Sum-rule bounds on the polarizability of Be₂⁺

Be₂⁺ has a bond of 2.22 Å along z. Ĥ is the Coulomb Hamiltonian of 3 electrons in all 26 cc-pVDZ orbitals outside a frozen core of 4 electrons, where Hartree–Fock (ROHF) fills 2σg² 2σu¹. Its rounded integrals define a finite-basis problem, not the continuum one. Energies are in Eh, with totals counted from E(ROHF) = −28.904 Eh. The lowest spin-averaged Fock levels are 2σg −0.632, 2σu −0.342, 3σg −0.180, 1πu −0.179, 1πg −0.081 and 3σu 0.011. Percentages are uncertified weights of vectors in excitations i → a of the ROHF determinant (only the largest are listed).

ψ is the lowest of 814 ²B₁u states (in D₂h). An excited state n, at ω above it, has strength s = |⟨n|Z|ψ⟩|², where Z sums the electrons' coordinates. Bound α_zz = 2Σs/ω in atomic units, from the sums m_k = Σsωᵏ, which are expectation values in ψ, and a sharp floor under ω. Bounds are rounded outwards. Widths are taken from the printed bounds; other table entries, intermediate steps and diagnostics use unrounded values.

Z takes ψ into 814 excited ²Ag states, as 71% 2σu → 3σg and 11% 2σg → 2σu. The lowest (74% 2σu → 3σg) has ω ≥ Δ = 0.064. Both ψ and Δ come from an untimed diagonalization, and are then verified. The sums are m₀ = 7.71148, m₁ = 1.29759, m₂ = 0.386206 and m₃ = 0.201425. Putting every ω at Δ gives Unsöld's α_zz ≤ 2m₀/Δ = 15.423/0.064 ≈ 241. The mean is a₁ = m₁/m₀ = 0.16827, so by convexity α_zz ≥ 15.423/0.16827 ≈ 91.6. With the variance b₁² = m₂/m₀ − a₁² ≈ 0.021768, the worst case is a 2×2 matrix with elements a₁, b₁ and a* that has one level at Δ. That needs a* = 0.064 + 0.021768/(0.16827 − 0.064) ≈ 0.2728, so α_zz ≤ 15.423/(0.16827 − 0.021768/0.2728) ≈ 174.4. From m₃ the true element is a₂ ≈ 0.6445, and 15.423/(0.16827 − 0.021768/0.6445) ≈ 114 is a lower bound again. In general the sums through m_2k fix k Lanczos steps, and α_zz = 2m₀/(a₁ − b₁²/(a₂ − b₂²/…)). As the derivatives of 1/ω alternate in sign, this is too low when cut off after a_k (Gauss), and too high when closed by the a* that puts a pole at Δ (Radau):
k | a_k | b_k | a* | α_zz ≥ | ≤ | width/middle
1 | 0.1683 | 0.1475 | 0.2728 | 91.6 | 174.4 | 62%
2 | 0.6445 | 0.3984 | 0.4910 | 114 | 154 | 30%
3 | 0.9419 | 0.5107 | 0.6425 | 125 | 146 | 15%
4 | 1.369 | 0.7788 | 0.8989 | 130 | 143 | 9.5%
5 | 1.312 | 0.6047 | 0.9495 | 135.1 | 141.1 | 4.3%
6 | 1.487 | 0.7832 | 1.206 | 137.7 | 140.7 | 2.2%
7 | 1.559 | 0.6761 | 1.360 | 139.5 | 140.7 | 0.86%
8 | 1.786 | 0.6887 | 1.177 | 140.25 | 140.58 | 0.24%
9 | 1.768 | 0.8198 | 1.202 | 140.43 | 140.57 | 0.10%

The 9 steps take 6 ms. At k = 2, Gauss puts the rounded strengths 7.133 at 0.126 and 0.578 at 0.687, and Radau 3.987 at 0.064, 3.576 at 0.250 and 0.149 at 0.990. The uncertified spectrum's main lines are 2.78 at 0.064 (74% 2σu → 3σg), 3.76 at 0.156 (56% 2σg → 2σu) and 0.413 at 0.380 (70% 2σu → 5σg). Radau's pole at Δ gives 81% of its bound, and the real level 62% of α_zz. The upper side has 33% of the unrounded slack. The oscillator strengths sum to 2m₁ = 2.60, against 3 active electrons.

At a frequency ν < 0.064, 2/ω becomes 1/(ω − ν) + 1/(ω + ν). At k = 9, the ν² coefficient of α_zz lies in [22836, 23096], and α_zz(ν) in:
ν | k = 1 | k = 2 | k = 9
0.019 | [92.8, 190.0] | [117, 166] | [149.40, 149.65]
0.038 | [96.5, 262.0] | [125, 222] | [189.4, 190.7]
0.058 | [104, 914] | [144, 728] | [502, 545]

Changing Be–Be from 2.22 Å, with new orbitals:
Be–Be | Δ | m₀ | a₁ | b₁ | α_zz at k = 1 | at k = 9
1.90 Å | 0.058 | 7.617 | 0.1780 | 0.212 | [85.5, 205.6] | [168.90, 169.29]
2.60 Å | 0.064 | 7.922 | 0.1580 | 0.0985 | [100, 159] | [120.334, 120.425]
3.00 Å | 0.055 | 8.728 | 0.1399 | 0.0769 | [124, 189] | [137.254, 137.328]
3.60 Å | 0.036 | 11.47 | 0.1042 | 0.0858 | [220, 433] | [327.4, 328.8]

So α_zz is lower at 2.60 Å than at any other value shown.